Ten quantum particles joined as a tree with seven leaves: bounds from springs

Ten distinguishable particles of mass 1 move in the two-dimensional continuum at zero total momentum. They are bonded along 1–2, 1–3, 1–4, 1–5, 1–6, 1–7, 2–8, 8–9, 8–10, and H = Σpᵢ²/2mᵢ + Σ_bonds v(r), with ħ = 1. Bound the ground-state energy E for v = −1/r and v = r.

Bounds are rounded outwards (lower ones down, upper ones up), and the constants in their formulas in the safe direction. Percentages come from the printed numbers.

If the kinetic energy is at least Σap², with each p conjugate to its bond, then E is at least the sum of the lowest levels e(a) of ap² + v. The naive split divides each particle's 1/2m equally among its bonds. Any springs kr²/2 on the bonds give a split that wastes nothing: if their ground state has ⟨r²⟩ = D on a bond, then a = kD²/2 and p = Σₗ⟨rₗ·r⟩pₗ/⟨r²⟩ (optimized Hall–Post). In the tables D, a and e are rounded down in turn, and sums count each bond of a row. For k = 1 the normal modes' z = ω² solve (z − 1)⁵(z⁴ − 13z³ + 50z² − 58z + 10) = 0, and are 0.208, 1, 1, 1, 1, 1, 1.68, 4.07, 7.04, so Σω = ΣD ≈ 11.42.
bonds | naive a | D | a
1–2 | 1/12 + 1/4 = 1/3 | 1.169689 | 0.684086
1–3, 1–4, 1–5, 1–6, 1–7 | 1/12 + 1/2 = 7/12 | 1.272281 | 0.809349
2–8 | 1/4 + 1/6 = 5/12 | 1.237286 | 0.765438
8–9, 8–10 | 1/6 + 1/2 = 2/3 | 1.327399 | 0.880994

For v = −1/r, scaling gives e(a) = −1/a. The best springs obey k ∝ 1/D^(3/2), solved by iteration (0.1 s) and rounded.
bond | naive e | e at k = 1 | tuned k | D | a | e
1–2 | −3.0000 | −1.4619 | 1 | 1.2013 | 0.7215 | −1.3861
1–3 (×5) | −1.7143 | −1.2356 | 0.72 | 1.4943 | 0.8038 | −1.2441
2–8 | −2.4000 | −1.3065 | 0.81 | 1.3812 | 0.7726 | −1.2944
8–9 (×2) | −1.5000 | −1.1351 | 0.57 | 1.7448 | 0.8676 | −1.1527
Summing over bonds gives E ≥ −16.9715 (naive), −11.2166 (k = 1) and −11.2064 (tuned k). Parabolas α + 0.334 kr²/2 that touch v lie above it, so envelope theory gives Σα + Σω ≤ −8.4006 + 9.6890 × √0.334, and E ≤ −2.8010. A Gaussian with variances sD has ⟨H⟩ ≤ 2.4223/s − 9.2338/√s, so E ≤ −8.7998 at s = 0.275. Write it as exp(−ρ²/4s). Any function of this hyperradius ρ sees at most −0.53829∇² − 37.516/ρ in 18 dimensions, the operator that reproduces those terms, so E ≤ −9.0472. On a tree, a product of two-body ground states has no cross terms, so E ≤ 9 e(1) ≤ −9.0000.
Thus −11.2064 ≤ E ≤ −9.0472. Relative to the best upper bound, the three splits fall short by 88%, 24% and 24%, and the envelope misses by 69%. Tuning the springs closes under 1% of the gap left at k = 1.

For v = r, scaling gives e(a) ≥ 1.73721 a^(1/3). The best springs obey k ∝ 1/√D, solved by iteration (0.09 s) and rounded.
bond | naive e | e at k = 1 | tuned k | D | a | e
1–2 | 1.204 | 1.53069 | 1 | 1.174584 | 0.689823 | 1.53496
1–3 (×5) | 1.451 | 1.61894 | 0.95 | 1.304689 | 0.808551 | 1.61840
2–8 | 1.297 | 1.58911 | 0.97 | 1.257246 | 0.766623 | 1.58993
8–9 (×2) | 1.517 | 1.66536 | 0.92 | 1.382447 | 0.879133 | 1.66419
Summing over bonds gives E ≥ 12.790 (naive), 14.54522 (k = 1) and 14.54527 (tuned k). Parabolas α + 0.898 kr²/2 that touch v lie above it, so envelope theory gives Σα + Σω ≤ 5.272 + 11.136 × √0.898, and E ≤ 15.825. A Gaussian with variances sD has ⟨H⟩ ≤ 2.7838/s + 12.869 √s, so E ≤ 14.600 at s = 0.572. Functions of its hyperradius see at most −0.61863∇² + 3.0757 ρ in 18 dimensions, so E ≤ 14.591. On a tree, a product of two-body ground states has no cross terms, so E ≤ 9 e(1) ≤ 15.635, as e(1) ≤ 1.73722.
Thus 14.54527 ≤ E ≤ 14.591. Relative to the best upper bound, the three splits fall short by 12%, 0.31% and 0.31%, and the envelope misses by 8.5%. Tuning the springs closes under 1% of the gap left at k = 1.